A Delsarte–Yudin test of a cyclic code of length 16 and dimension 11 over GF(2) as a ground state of 1/(r² + 2) on S¹⁵

N = 2048 classical particles lie on the unit sphere in ℝ¹⁶, and r is the chord between two. The energy E sums 1/(r² + 2) over all 2096128 pairs, and E₀ is its minimum. The candidate is the sequences of length 16 over GF(2) that obey the linear recurrence with characteristic polynomial z¹¹ + z¹⁰ + z⁹ + z⁸ + z³ + z² + z + 1, with each symbol replaced by ±1 and the whole vector normalized.

Bounds are rounded outwards (lower ones down, upper ones up). Unlike other decimals, differences from a bound (also as percentages) use its printed value, and shares of the slack are rounded so that they add up.

Words that differ in w places have the inner product 1 − (1/8)w. The code is linear, and listing it gives each word's partners as 8 at w = 2, 124 at w = 4, 440 at w = 6, 902 at w = 8, 440 at w = 10, 124 at w = 12, 8 at w = 14, 1 at w = 16.

With t = x·y = 1 − r²/2, a pair has f(t) = 1/(4 − 2t). The zonal polynomials of S¹⁵ are P₁ = t, P₂ = (16t² − 1)/15, P₃ = (6t³ − t)/5, P₄ = (120t⁴ − 36t² + 1)/85, P₅ = (88t⁵ − 40t³ + 3t)/51, P₆ = (704t⁶ − 440t⁴ + 60t² − 1)/323, P₇ = (4576t⁷ − 3696t⁵ + 770t³ − 35t)/1615, … Decimals are calculated from unrounded values, and then rounded.
t | partners n | f | P₂ | P₃ | P₄ | P₅
−1 | 1 | 1/6 | 1 | −1 | 1 | −1
−3/4 | 8 | 2/11 | 8/15 | −57/160 | 599/2720 | −267/2176
−1/2 | 124 | 1/5 | 1/5 | −1/20 | −1/170 | 1/68
−1/4 | 440 | 2/9 | 0 | 1/32 | −5/544 | −9/2176
0 | 902 | 1/4 | −1/15 | 0 | 1/85 | 0
1/4 | 440 | 2/7 | 0 | −1/32 | −5/544 | 9/2176
1/2 | 124 | 1/3 | 1/5 | 1/20 | −1/170 | −1/68
3/4 | 8 | 2/5 | 8/15 | 57/160 | 599/2720 | 267/2176
So E/N = ½ Σ n f = 360323/1386. The candidate's structure factors S_k = 1 + Σ n P_k are S₁ = 0, S₂ = 0, S₃ = 0, S₄ = 112/17, S₅ = 0, S₆ = 484/323, S₇ = 0, S₈ = 903/380, so it's a 3-design. Any configuration's S_k are sums of squares, and for h = Σ c_k P_k,
2E/N = 2048c₀ − h(1) + Σ n (f − h) + Σ_(k≥1) c_k S_k.
A bound needs h ≤ f and c₁, c₂, … ≥ 0.

In an ideal 7-design, the 2047 partners would have Σt = −1, Σt² = 127, Σt³ = −1, Σt⁴ = 61/3, Σt⁵ = −1, Σt⁶ = 13/3, Σt⁷ = −1. Gauss quadrature puts them at the roots of 8220t⁴ + 5100t³ − 1701t² − 765t + 26, that is at −0.7198, −0.3387, 0.0319, 0.4061, with weights 13.92, 515.16, 1157.1, 360.81. Let h touch f nearby. The divided differences of f at −2/3, −2/3, −1/3, −1/3, 0, 0, 1/3, 1/3 start, order by order, with 3/16, 9/128, 27/896, 81/6272, 81/12544, 81/25088, 243/125440, 729/627200.
Newton's products expand as
t + 2/3 = 2/3 + P₁
(t + 2/3)² = 73/144 + (4/3) P₁ + (15/16) P₂
(t + 2/3)²(t + 1/3) = 109/432 + (19/18) P₁ + (25/16) P₂ + (5/6) P₃
(t + 2/3)²(t + 1/3)² = 389/2592 + (7/9) P₁ + (157/96) P₂ + (5/3) P₃ + (17/24) P₄
(t + 2/3)²(t + 1/3)²t = 7/144 + (215/648) P₁ + (47/48) P₂ + (470/297) P₃ + (17/12) P₄ + (51/88) P₅
(t + 2/3)²(t + 1/3)²t² = 215/10368 + (17/108) P₁ + (20849/38016) P₂ + (335/297) P₃ + (2533/1728) P₄ + (51/44) P₅ + (323/704) P₆
(t + 2/3)²(t + 1/3)²t²(t − 1/3) = 91/31104 + (1249/42768) P₁ + (15277/114048) P₂ + (32335/85536) P₃ + (3689/5184) P₄ + (6307/6864) P₅ + (1615/2112) P₆ + (1615/4576) P₇
So h = 0.25407937 + 0.13055551 P₁ + 0.063369324 P₂ + 0.029257944 P₃ + 0.012814543 P₄ + 0.0051844995 P₅ + 0.0017775838 P₆ + 0.00041021165 P₇. The slack f − h = (729/627200)(t + 2/3)²(t + 1/3)²t²(t − 1/3)²/(2 − t) is nonnegative on [−1, 1). Hence E₀/N ≥ (2048c₀ − h(1))/2 ≈ (2048 × 0.25407937 − 195/392)/2, and
259.9285 ≤ E₀/N ≤ 259.9734.

These bounds differ by 0.0449, which is 58% of the 0.0777 saved over random positions. Of the slack, under 0.1% comes from t = −1, under 0.1% from t = −3/4, under 0.1% from t = −1/2, under 0.1% from t = −1/4, 0.1% from t = 1/4, 0.7% from t = 1/2, 1.9% from t = 3/4, 94.3% from S₄ and 3.0% from S₆.

Lower degrees give 255.8 (degree 1, contacts at −0.0005), 258.5 (degree 2, contacts at −1, 0.062), 259.82 (degree 3, contacts at −0.253, 0.245), 259.897 (degree 4, contacts at −1, −0.192, 0.29), 259.926 (degree 5, contacts at −0.422, −0.022, 0.381) and 259.928 (degree 6).